Is there a gap in a qutrit chain with the moves 01 ↔ 10 and 02 ↔ 20?

Each site of an infinite chain has the states |0⟩, |1⟩, |2⟩, and H = Σhᵢ, where hᵢ acts on 2 consecutive sites as P₁ + P₂ + P₃, with orthogonal projectors on
P₁: 3|01⟩ − |10⟩
P₂: |02⟩ − 2|20⟩
P₃: |21⟩
Bound Δ, the infimum of the positive spectrum over all finite defects and domain walls between zero-energy states.

All bounds are rounded outwards (lower ones down, upper ones up). The percentage after “at least” comes from the printed bounds, and is rounded down.

The moves conserve the counts N(1) and N(2). Up to period 3, the repeating patterns on which no term acts are 0, 1 and 2.

Upper bounds. H maps a finite defect in such patterns only to other shapes and positions of it, and any positive level among these is at least Δ (z is the Bloch phase per step, tried at ±1). A search of hundreds of defects for low levels gave these examples:
- …000 1 000… only hops, in steps of 1. On it 10H = 10 − 3z − 3z⁻¹. At z = 1 this is 2/5.
- …000 2 000… only hops, in steps of 1. On it 5H = 5 − 2z − 2z⁻¹. At z = 1 this is 1/5.

On 3 sites, h₁+h₂ splits the strings on which it acts into connected classes:
001 010 100 (and 1 more with this spectrum): [[9,−3,0], [−3,10,−3], [0,−3,1]]/10, eigenvalues 0, 7/10, 13/10
002 020 200 (and 1 more with this spectrum): [[1,−2,0], [−2,5,−2], [0,−2,4]]/5, eigenvalues 0, 3/5, 7/5
012 102 120: [[9,−3,0], [−3,3,−4], [0,−4,8]]/10, characteristic polynomial x(50x² − 100x + 49), eigenvalues 0, (10 − √2)/10, (10 + √2)/10
021 201 210: [[12,−4,0], [−4,17,−3], [0,−3,11]]/10, characteristic polynomial (x − 2)(50x² − 100x + 49), eigenvalues (10 − √2)/10, (10 + √2)/10, 2
121 (and 3 more with this spectrum): 1

Lower bounds. Let εₘ be the least nonzero level of m consecutive terms with open ends. Terms more than 1 apart commute, so their products are ≥ 0, and ‖h‖ ≤ 1. Squaring the block and adding its translates, as Knabe did, then gives Δ ≥ (mεₘ − 1)/(m − 1). A semidefinite program also finds a γ for which H² − γH splits into positive m-term pieces and positive distant products, so Δ ≥ γ.
m | largest matrix | εₘ ≥ | in the class of | Knabe | unknowns in the program | γ | seconds
2 | 3 | 3/5 | 002 | 1/5 | 3 | 0.200000 | 0.02
3 | 6 | 0.4343 | 0002 | 0.151 | – | not run | 0.01
4 | 10 | 0.3527 | 00002 | 0.136 | – | not run | 0.03
5 | 20 | 0.3071 | 000002 | 0.133 | – | not run | 0.06
6 | 35 | 0.2792 | 0000002 | 0.135 | – | not run | 0.1
7 | 70 | 0.2608 | 00000002 | 0.1376 | – | not run | 0.3

A short certificate, checked exactly, is M = {h₁,h₂} + ΣᵢΣ_P aᵢ(P) Pᵢ ≥ 0, where h = ΣP:
projector | a₁, a₂ | 1 − Σa
P₁, P₃ | 1/2, 3/10 | 1/5
P₂ | 2/5, 2/5 | 1/5
The anticommutators have total weight 1 at distance 1, as in H², and farther terms commute and have products ≥ 0. So the translates of M add up to at most H² − (1/5)H, and Δ ≥ 1/5. On each class of connected states on which a term acts, M is
001 010 100 (and 1 more with this spectrum): [[27,−36,9], [−36,66,−18], [9,−18,5]]/100, characteristic polynomial x(5000x² − 4900x + 273), eigenvalues 0, 0.0593, 0.921
002 020 200 (and 1 more with this spectrum): [[2,−6,4], [−6,18,−12], [4,−12,8]]/25, eigenvalues 0 (×2), 28/25
012 102 120: [[45,−21,12], [−21,17,−20], [12,−20,32]]/100, characteristic polynomial x(2500x² − 2350x + 441), eigenvalues 0, (47 − √445)/100, (47 + √445)/100
021 201 210: [[78,−92,12], [−92,203,−63], [12,−63,73]]/100, characteristic polynomial 10000x³ − 35400x² + 23770x − 3383, eigenvalues 0.197, 0.635, 2.71
121 (and 1 more with this spectrum): 3/10
211 (and 1 more with this spectrum): 1/2

The certificate meets the last defect's level, so Δ = 1/5 exactly. The level ε₇ exceeds Δ by at least 30%.